Weighted cluster bounds for the Hubbard model on a two-dimensional net with 10-rings and three sites per cell at n = 1/3

Spin-½ electrons move on an infinite two-dimensional lattice with sites A, B and C in each cell. Each cell's bonds, with the far end's cell offset in brackets, are of three types:
  α: A–C
  β: B–C, C–B(0,1)
  γ: A–A(1,1)
Coordination numbers are 3 for A and C, and 2 for B.

  H = −Σ_bonds t T_ij + Σ_sites U d_i,

with T_ij = Σ_σ (c†_iσ c_jσ + h.c.), n_i = n_i↑ + n_i↓ and d_i = n_i↑ n_i↓. Here t = 1 and U = 4. There are n = 1/3 electrons per site, or 1 per cell, and e is the ground-state energy per site. How well do clusters of 2 to 8 sites, and stars, bound e from below?

Bounds are rounded outwards (lower ones down, upper ones up), and levels are rounded down unless marked “about”. Unless stated otherwise, gaps and percentages come from the printed numbers.

Single bonds. Sharing each site's terms equally among its bonds writes H − μ Σ n_i, with μ = −2.5, as a sum of two-site operators h.
  α, 1 per cell (1 = A, 2 = C): h = −T_12 + (4/3)(d_1 + d_2) + (5/6)(n_1 + n_2). With N = 0 to 4 electrons the lowest levels are 0, −1/6, 7/3 − (2/3)√10 ≥ 0.2251, 17/6 and 6.
  β, 2 per cell (1 = B, 2 = C): h = −T_12 + 2 d_1 + (4/3) d_2 + 1.25 n_1 + (5/6) n_2. The levels are 0, 25/24 − (1/24)√601 ≥ 0.0201, 0.6917, 115/24 − (1/24)√745 ≥ 3.6543 and 7.5.
  γ, 1 per cell (1 = A, 2 = A): the same h as α.
A cell has ⟨Σ n_i⟩ = 1, so e ≥ [−0.1667 + 2 × (0) − 0.1667 − 2.5]/3 ≥ −0.9445.

Stars. Give each site its own terms, with μ = −1, and half of each of its bonds. Its neighbours then enter through a single orbital 2, with hopping ½√(Σt²).
  A: Σt² = 3 × 1², so h = −√0.75 T_12 + 4 d_1 + n_1, with lowest levels 0, −0.5, −0.8945, 3.5 − √7 ≥ 0.8542 and 6 for N = 0 to 4.
  B: Σt² = 2 × 1², so h = −√0.5 T_12 + 4 d_1 + n_1, with lowest levels 0, 0.5 − 0.5√3 ≥ −0.3661, −0.6617, 3.5 − 1.5√3 ≥ 0.9019 and 6 for N = 0 to 4.
  C: Σt² = 3 × 1², so h = −√0.75 T_12 + 4 d_1 + n_1, with lowest levels 0, −0.5, −0.8945, 3.5 − √7 ≥ 0.8542 and 6 for N = 0 to 4.
So e ≥ [−0.8945 − 0.6617 − 0.8945 − 1]/3 ≥ −1.1503.

Upper bounds come from trial states. Uncorrelated sites, filled at random so as to minimize just the on-site terms, have energy 0. A Hartree–Fock state in a tripled cell (local spins up to 0.13, hardly any net spin, densities that differ by up to 0.06 on equivalent sites) gives e ≤ −0.6569. Separate strips holding 11/12 of the bonds, in matrix-product states of bond dimension 120, give e ≤ −0.6580. A gap is the distance from a lower bound to −0.6580, relative to the energy 0.6580 gained over the uncorrelated sites.

Anderson's clusters. Averaging a ground state over the lattice's symmetries keeps its energy and gives equivalent terms equal means. So if a cluster operator h has the same total coefficient, for each type of term, as one cell of H − μ Σ n_i, then 3e − μ = ⟨h⟩, which is at least the lowest level λ of h over all sectors of particle number and Sᶻ. Each bound has its own best μ, and a cluster's means refer to a mixture of the lowest states of h with the right density. Several clusters (I, II, …) may share h, and then their λ add. In equal sharing, each of them counts once for every symmetric copy that it has per cell. The table gives the lower bound on e when each total is shared equally, and when the shares are optimized. Sites are named by position, so B10 is site B of cell (1,0).
row | sites | shape | bonds | largest sector | equal weights | optimized | gap | seconds
(a) | A00 B00 C00; A00 C00 A11 | path; path | 1α 1β; 1α 1γ | 9 | −1.0345 | −0.8932 | 36% | 0.1
(b) | A00 B00 C00 A11 | path | 1α 1β 1γ | 36 | −0.8748 | −0.8577 | 30% | <0.1
(c) | A00 B00 C00 A11 C11 | path | 2α 1β 1γ | 100 | −0.9557 | −0.8549 | 30% | 0.2
(d) | A00 B00 C00 B01 A11 | tree | 1α 2β 1γ | 100 | −0.8629 | −0.8464 | 29% | 0.1
(e) | A00 B00 C00 A11 B11 C11 | path | 2α 2β 1γ | 400 | −0.8548 | −0.8548 | 30% | 0.1
(f) | A00 A11 B11 C11 B12 A22 | tree | 1α 2β 2γ | 400 | −0.9176 | −0.8404 | 28% | 0.3
(g) | A00 B00 C00 B01 A11 B11 C11 | tree | 2α 3β 1γ | 1225 | −0.8434 | −0.8334 | 27% | 0.9
(h) | A00 C10 A11 B11 C11 B12 A22 | tree | 1α 3β 2γ | 1225 | −0.9506 | −0.8047 | 22% | 1
(i) | A00 B00 C00 B01 A11 B11 C11 B12 | tree | 2α 4β 1γ | 4900 | −0.8215 | −0.8215 | 25% | 2
(j) | A00 C10 A11 B11 C11 B12 C12 A22 | tree | 1α 4β 2γ | 4900 | −0.9401 | −0.7885 | 20% | 4
With equal weights (c), (f), (h) and (j) each lose to some smaller cluster. Optimized, (h) with 7 sites beats every equal-weight row.

Number the sites as listed, from 1. Row (a) has bonds α 13, β 23 in I and α 12, γ 13 in II. Its optimized weights, at μ = −2.24, round to
  h on I = −0.01 T_13 − 2 T_23 + 0.13 d_1 + 4 d_2 + 1.61 d_3 + 0.01 n_1 + 2.24 n_2 + 1.79 n_3.
  h on II = −0.99 T_12 − T_13 + 2.04 d_1 + 1.83 d_3 + 2.39 d_2 + 1.67 n_1 + 0.56 n_3 + 0.45 n_2.
With 0, 1, 2, … electrons the lowest levels are about 0.000, −0.002, 0.011, 0.15, 1.18, 6.55, 13.82 on I; 0.00, −0.437, −0.435, 0.78, 3.06, 6.94, 11.62 on II. The proved minima give e ≥ [−0.0022 − 0.4373 − 2.24]/3 ≥ −0.8932.

Row (d) has bonds α 13, β 23 34, γ 15. Its optimized weights, at μ = −2.19, round to
  h = −T_13 − 2(T_23 + T_34)/2 − T_15 + 2.98 d_1 + 1.02 d_5 + 4(d_2 + d_4)/2 + 4 d_3 + 1.4 n_1 + 0.79 n_5 + 2.19(n_2 + n_4)/2 + 2.19 n_3.
The levels are about 0.00, −0.348, −0.350, 0.31, 1.20, 2.97, 5.74, 8.73, 12.53, 18.05, 25.14. The proved minimum gives e ≥ [−0.3497 − 2.19]/3 ≥ −0.8466. A separate certificate, not shown, has less rounded coefficients, and its own minimum over all particle numbers gives −0.8464.

Row (f) has bonds α 24, β 34 45, γ 12 26. Its optimized weights, at μ = −1.9, round to
  h = −T_24 − 2(T_34 + T_45)/2 − (T_12 + T_26)/2 + 0.83(d_1 + d_6)/2 + 3.17 d_2 + 4(d_3 + d_5)/2 + 4 d_4 + 0.53(n_1 + n_6)/2 + 1.37 n_2 + 1.9(n_3 + n_5)/2 + 1.9 n_4.
The levels are about 0.00, −0.44, −0.621, −0.37, 0.01, 0.54, 1.19, 2.66, 4.78, 7.54, 11.14, 16.54, 23.40. The proved minimum gives e ≥ [−0.6212 − 1.9]/3 = −0.8404.

Row (j) has bonds α 35, β 24 45 56 67, γ 13 38. In its certificate, at μ = −1.62, h is the sum over rows of the coefficient times the average of the operators.
operators | equal share | mean at equal shares (uncertified) | optimized coefficient, rounded
T_ij on β bonds, total −2:
  T_24, T_67 | 1/2 | 0.39 | −0.73
  T_45, T_56 | 1/2 | 0.65 | −1.27
d_i on A, total 4:
  d_1, d_8 | 2/3 | 0.004 | 1.17
  d_3 | 1/3 | 0.10 | 2.83
d_i on C, total 4:
  d_2, d_7 | 2/3 | 0.0005 | 0.39
  d_5 | 1/3 | 0.09 | 3.61
n_i on A, total 1.62:
  n_1, n_8 | 2/3 | 0.22 | 0.45
  n_3 | 1/3 | 0.75 | 1.17
n_i on C, total 1.62:
  n_2, n_7 | 2/3 | 0.18 | 0.3
  n_5 | 1/3 | 0.70 | 1.32
The terms that leave no choice add −T_35 − (T_13 + T_38)/2 + 4(d_4 + d_6)/2 + 1.62(n_4 + n_6)/2.
The levels are about 0.00, −0.48, −0.746, −0.745, −0.727, −0.62, −0.47, −0.08, 0.56, 1.32, 2.17, 3.55, 5.50, 8.25, 11.28, 15.93, 21.72. The proved minimum gives e ≥ [−0.7456 − 1.62]/3 ≥ −0.7886. A separate certificate with less rounded coefficients gives −0.7885. Equal weights let ⟨n_3⟩ exceed ⟨n_1⟩ by 0.53, and the optimum brings both to about 0.42.

Reweighting (j) gains 0.1516, or 54% of its gap at equal weights. By the unrounded bounds of separate runs, reweighting only n_i gives 90% of that gain, only d_i gives 58% and only T_ij gives 8%. Reweighting all but n_i gives 60%, all but d_i gives 92% and all but T_ij gives 98%.

The gap 0.1305 of (j) splits among the terms of H by the difference of their uncertified means:
term | coefficient per site | mean in the bound | in the best trial state | part of the gap
T_ij on α bonds | −1/3 | 0.690 | 0.621 | 0.023
T_ij on β bonds | −2/3 | 0.508 | 0.540 | −0.021
T_ij on γ bonds | −1/3 | 0.781 | 0.360 | 0.140
d_i on A | 4/3 | 0.018 | 0.007 | −0.015
d_i on B | 4/3 | 0.003 | 0.005 | 0.003
d_i on C | 4/3 | 0.009 | 0.010 | 0.001

Result: −0.7885 ≤ e ≤ −0.6580, a gap of 20%. The lower bound comes from the separate certificate for row (j).